Random springs in a harmonic three-dimensional Lieb lattice: the zero-point energy

Atoms of mass 1 (A) and 2 (B) on the infinite three-dimensional Lieb lattice (A sites at the corners of cubes and B sites on their edges) have one displacement x each. An A site (1/4 of all) has 6 neighbours, and a B site has 2 neighbours. A bond costs ½K(x_i − x_j)², with K = 1. Independently, with probability 1/3, each bond has its stiffness multiplied by 4.
Bound the quantum ground-state energy per atom, e, with ħ = 1.

Bounds and ranges, including those in percent, are rounded outwards (lower ends down, upper ends up). Gaps and other percentages come from the printed bounds.

Let ξ = 1 or 4 be the factor on a bond's stiffness, so that ξ_k = ⟨ξᵏ⟩ = 2, 6, 22, 86. With D the force-constant matrix in mass-weighted coordinates, e = ½ tr √D per atom. This is 0.65233 to 0.65238 if every ξ = 1, and 1.30466 to 1.30476 if every ξ = 4. It is jointly concave in the ξ's and, as a trace norm, jointly convex in their square roots. By Jensen's inequality, the uniform crystal with ξ = 2 gives e ≤ 0.9227, and that with ξ = 16/9 = ⟨√ξ⟩² gives e ≥ 0.8697. The latter is also the energy of two pure domains, up to rounding.

At most μ₀ = 1 mode per atom can have ω > 0. The moments μ_k = tr Dᵏ per atom are sums over closed walks on the springs. Staying on one has the weight K(1/m_i + 1/m_j), and stepping to another at the same atom ±K/m. Using one bond j times brings a factor ξ_j:
μ₁ = (9/4)ξ₁ = 9/2
μ₂ = (27/8)ξ₂ + (63/8)ξ₁² = 207/4
μ₃ = (81/16)ξ₃ + (567/16)ξ₁ξ₂ + 30ξ₁³ = 6213/8
μ₄ = (243/32)ξ₄ + (567/8)ξ₁ξ₃ + (1377/32)ξ₂² + (495/2)ξ₁²ξ₂ + 90ξ₁⁴ = 203211/16

Now 2e sums ω over the modes, and μ_k sums ω²ᵏ. By Hölder's inequality, e ≤ ½√(μ₀μ₁) ≤ 1.0607 and e ≥ ½√(μ₁³/μ₂) ≥ 0.6634. Polynomials that are nonnegative for ω ≥ 0 and have no odd power beyond ω, summed over the modes, do better:
(ω − 1.5)²(ω − 4)²(ω² + 11ω + 36.25) = ω⁶ − 42.5ω⁴ + 841.5625ω² − 1996.5ω + 1305 ≥ 0, so 3993e ≤ 1305μ₀ + 841.5625μ₁ − 42.5μ₂ + μ₃, or e ≤ 0.9190.
ω(ω − 2)²(ω − 4)²(11ω³ + 132ω² + 556ω + 864) = 11ω⁸ − 456ω⁶ + 6576ω⁴ − 47360ω² + 55296ω ≥ 0, so 110592e ≥ 47360μ₁ − 6576μ₂ + 456μ₃ − 11μ₄, or e ≥ 0.7888.

Such polynomials with n double roots need the moments up to μ_2n, and the best roots are Gauss nodes. The moments are exact, from an expansion in the fluctuations of ξ with the listed number of terms.
n | μ_2n/μ_(2n−1) | terms | e ≥ | e ≤ | gap/upper bound | seconds from n − 1 to n
2 | 16.4 | 202 | 0.790 | 0.916 | 14% | 0.003
3 | 17.9 | 1294 | 0.849 | 0.901 | 5.8% | 0.006
4 | 19.2 | 8213 | 0.8657 | 0.8956 | 3.3% | 0.03
5 | 20.3 | 51059 | 0.8745 | 0.8926 | 2.0% | 0.2
6 | 21.2 | 312768 | 0.8813 | 0.8915 | 1.1% | 2
7 | 21.9 | 1911012 | 0.8847 | 0.8910 | 0.71% | 11
In all, 0.8847 ≤ e ≤ 0.8910.

The random mixture lies 1.7% to 2.5% above two pure domains. At other probabilities, with n = 6:
probability | μ₁ | μ₂ | e ≥ | e ≤ | excess over domains
0.1 | 2.925 | 21.74625 | 0.7180 | 0.7271 | 0.05% to 1.33%
0.25 | 3.9375 | 40.148 | 0.8234 | 0.8341 | 0.9% to 2.3%
0.5 | 5.625 | 77.90625 | 0.9944 | 1.0026 | 1.6% to 2.5%
0.75 | 7.3125 | 124.52 | 1.1548 | 1.1597 | 1.1% to 1.6%
0.9 | 8.325 | 156.74625 | 1.2451 | 1.2483 | 0.4% to 0.8%